A two-dimensional donor with Rashba coupling, in an in-plane Zeeman field

In effective atomic units, H = ½p² + 3(σ_xp_y − σ_yp_x) − 0.1σ_x − 1/r, with Pauli matrices σ. Enclose E, the lowest level with even parity under x → −x combined with σ_x, in the 2D continuum.

Bounds, including intermediate ones, are rounded outwards (lower ones down, upper ones up). Gaps and percentages come from the printed numbers.

Without the attraction, H₀ has the lowest band ½p² − √((3p_y − 0.1)² + (3p_x)²). At its minimum the spin lies along the field, and the energy is E₀ = −3²/2 − 0.1 = −4.6. Below, a label (m, spin) stands for its normalized projection on the mirror sector, so that m = 0 with ↑ has the spinor (|↑⟩ + |↓⟩)/√2.

Absorbing the coupling into a matrix gauge field costs at most (9 + 9)/2, so the diamagnetic inequality gives E ≥ −2 − 9 − 0.1 = −11.1. Giving 0.195p² to the attraction puts its lowest level in this sector, n = 1/2, at −2/0.39. Then the band of H₀ − 0.195p² starts at −3²/1.22 − 0.1 ≥ −7.478. Together, E ≥ −12.607. From above, the trial function e^(−λr) with n, m, spin = 1/2, 0, ↑ has ⟨H⟩ = 0.5λ² − 2λ − 0.1, and λ = 2 gives E ≤ −2.1.

To prove E ≥ ε, show that H − ε has no negative eigenvalue. For a share t of the kinetic energy, write H − ε = [t(p² + λ²)/2 − 1/r] + W. The bracket is diagonal in the Sturmians, which are Coulomb functions with the common exponent λ and ⟨1/r⟩ = 1. Its entries are tλn − 1, with n = radial nodes + |m| + ½, so only the first few are negative. If W ≥ 0, then W ≥ WP(PWP)⁻¹PW for any projector P (Aronszajn), and with P on a few Sturmians that leaves a finite matrix. For one function φ, with w = ⟨s, Wφ⟩ on each Sturmian s, the determinant changes sign, so that one negative eigenvalue is lifted, if ⟨φ, Wφ⟩ + Σw²/(tλn − 1) < 0. Sturmians left out of a table have w = 0.

Take t = 0.29, λ = 4.5 and ε = −9.4. Then the band of H₀ − 0.145p² starts at −3²/1.42 − 0.1 ≥ −6.43803. That is at least ε + tλ²/2 = −6.46375, so W ≥ 0. For the single Sturmian φ with n, m, spin = 1/2, 0, ↑,
  Wφ = [1.5975/r − 0.725 + 3(σ_xp_y − σ_yp_x) − 0.1σ_x]φ.
The table has each operator's element between s and φ at λ = 1. By scaling, w is their sum with the weights −0.725/4.5 ≈ −0.16111, 3 and −0.1/4.5 ≈ −0.022222, plus 1.5975 for s = φ.
s (n, m, spin) | overlap | σ_xp_y − σ_yp_x | σ_x | w | tλn − 1 | w²/(tλn − 1)
1/2, 0, ↑ | 1/2 | 0 | 1/2 | 1.506 | −0.3475 | −6.527
3/2, 0, ↑ | −1/2 | 0 | −1/2 | 0.09167 | 0.9575 | 0.0088
3/2, 1, ↓ | 0 | √2/2 | 0 | 2.121 | 0.9575 | 4.698
The last column and ⟨φ, Wφ⟩ = 1.506 add up to −0.31 < 0. That lifts the bracket's only negative entry, so E ≥ −9.4.

A mixture φ = Σ c·s does better, at t = 0.26, λ = 4 and ε = −8.38. Then the band of H₀ − 0.13p² starts at −3²/1.48 − 0.1 ≥ −6.18109. That covers ε + tλ²/2 = −6.3. With ⟨X⟩ for ⟨s, Xφ⟩ at λ = 4,
  w = ⟨s, Wφ⟩ = 2.96·n·c + 0.38⟨1⟩ + 3⟨σ_xp_y − σ_yp_x⟩ − 0.1⟨σ_x⟩.
s (n, m, spin) | c | ⟨1⟩ | ⟨σ_xp_y − σ_yp_x⟩ | ⟨σ_x⟩ | w | tλn − 1 | w²/(tλn − 1)
1/2, 0, ↑ | 15 | 1.87500 | −4.24264 | 1.87500 | 9.9971 | −0.48 | −208.21
3/2, 0, ↑ | 0 | −1.6250 | 0 | −1.6250 | −0.45500 | 0.56 | 0.370
3/2, 1, ↑ | 0 | 0 | 0 | −2.2500 | 0.22500 | 0.56 | 0.0904
3/2, 1, ↓ | −6 | −2.25000 | 11.3137 | 0 | 6.4461 | 0.56 | 74.200
5/2, 0, ↑ | −1 | −0.625000 | 4.24264 | −0.625000 | 5.1529 | 1.6 | 16.595
5/2, 1, ↑ | 0 | 0 | 0 | 1.2990 | −0.12990 | 1.6 | 0.0105
5/2, 1, ↓ | 0 | 1.29904 | 0 | 0 | 0.49364 | 1.6 | 0.152
7/2, 0, ↑ | 0 | 0.37500 | 0 | 0.37500 | 0.10500 | 2.64 | 0.00418
7/2, 1, ↓ | 0 | 0 | −1.73205 | 0 | −5.1962 | 2.64 | 10.227
Here Σ cw = 106.1 and the last column sums to −106.6. Their total is negative, so E ≥ −8.38.

Now P takes all Sturmians with n ≤ N. The upper bound is Rayleigh–Ritz's in the same shells, with its own λ, and both are checked in interval arithmetic.
N | functions | λ | t | lower | upper | gap/binding | seconds, given λ
1/2 | 1 | 4.5 | 0.29 | −9.4 | −2.1 | 2.0 | 0.01
3/2 | 4 | 4 | 0.28 | −8.60 | −7.55 | 0.29 | 0.009
5/2 | 9 | 4 | 0.264 | −8.334 | −8.06 | 0.075 | 0.01
9/2 | 25 | 4 | 0.259 | −8.2534 | −8.2394 | 0.0038 | 0.01
13/2 | 49 | 4 | 0.259 | −8.24883 | −8.24815 | 1.9e-4 | 0.02
19/2 | 100 | 4 | 0.259 | −8.2485997 | −8.2485933 | 1.8e-6 | 0.03
27/2 | 196 | 4 | 0.25 | −8.248597391 | −8.248597377 | 3.8e-9 | 0.04
The binding energy obeys 3.648597377 ≤ E₀ − E ≤ 3.648597391, and relative gaps use its lower end. The earlier lower bounds fall short of the best upper one by 78% (diamagnetic inequality), 119% (shared kinetic energy), 32% (one-function projection) and 3.6% (mixture).

Perturbation theory from −2 adds −0.1 at first order, and −9 (|m| = 1) at second order. Its total, −11.10, is below the best lower bound by 78% of the binding energy.

Keeping only the lowest angular momenta, at N = 13/2 and the same λ, with t searched afresh:
max abs(m) | its weight in ψ at N = 27/2 (uncertified) | lower | upper
0 | 0.6067 | −9.18 | −2.0
1 | 0.3931 | −8.24901 | −8.24761
2 | 1.1e-4 | −8.24883 | −8.24815
3 | 2.3e-8 | −8.24883 | −8.24815
4 | 4.1e-12 | −8.24883 | −8.24815

The best Ritz function's moments (uncertified), with the first trial's in brackets, are ⟨1/r⟩ ≈ 5.50 (4.00), ⟨r⟩ ≈ 0.337 (0.500), ⟨σ_xp_y − σ_yp_x⟩ ≈ −3.62 (0) and ⟨σ_x⟩ ≈ 0.624 (1.00).

Varying the Zeeman field:
Zeeman field | E₀ | binding at least | at most
0 | −4.5 | 3.6871 | 3.6872
0.05 | −4.55 | 3.6676 | 3.6677
0.1 | −4.6 | 3.6485 | 3.6486
0.2 | −4.7 | 3.6118 | 3.6119
0.4 | −4.9 | 3.5435 | 3.5436

The sector's lowest level of H + gσ_x is concave in g, and its slope is the mean ⟨σ_x⟩. So the chords between lower bounds at ±g and E ≤ −8.248597377 enclose that mean.
g | lower at g | lower at −g | mean ≥ | ≤
0.03 | −8.229966727 | −8.267395647 | 0.6210 | 0.6267
0.003 | −8.246726722 | −8.250469737 | 0.62355 | 0.62412
0.0003 | −8.248410249 | −8.248784551 | 0.62376 | 0.62392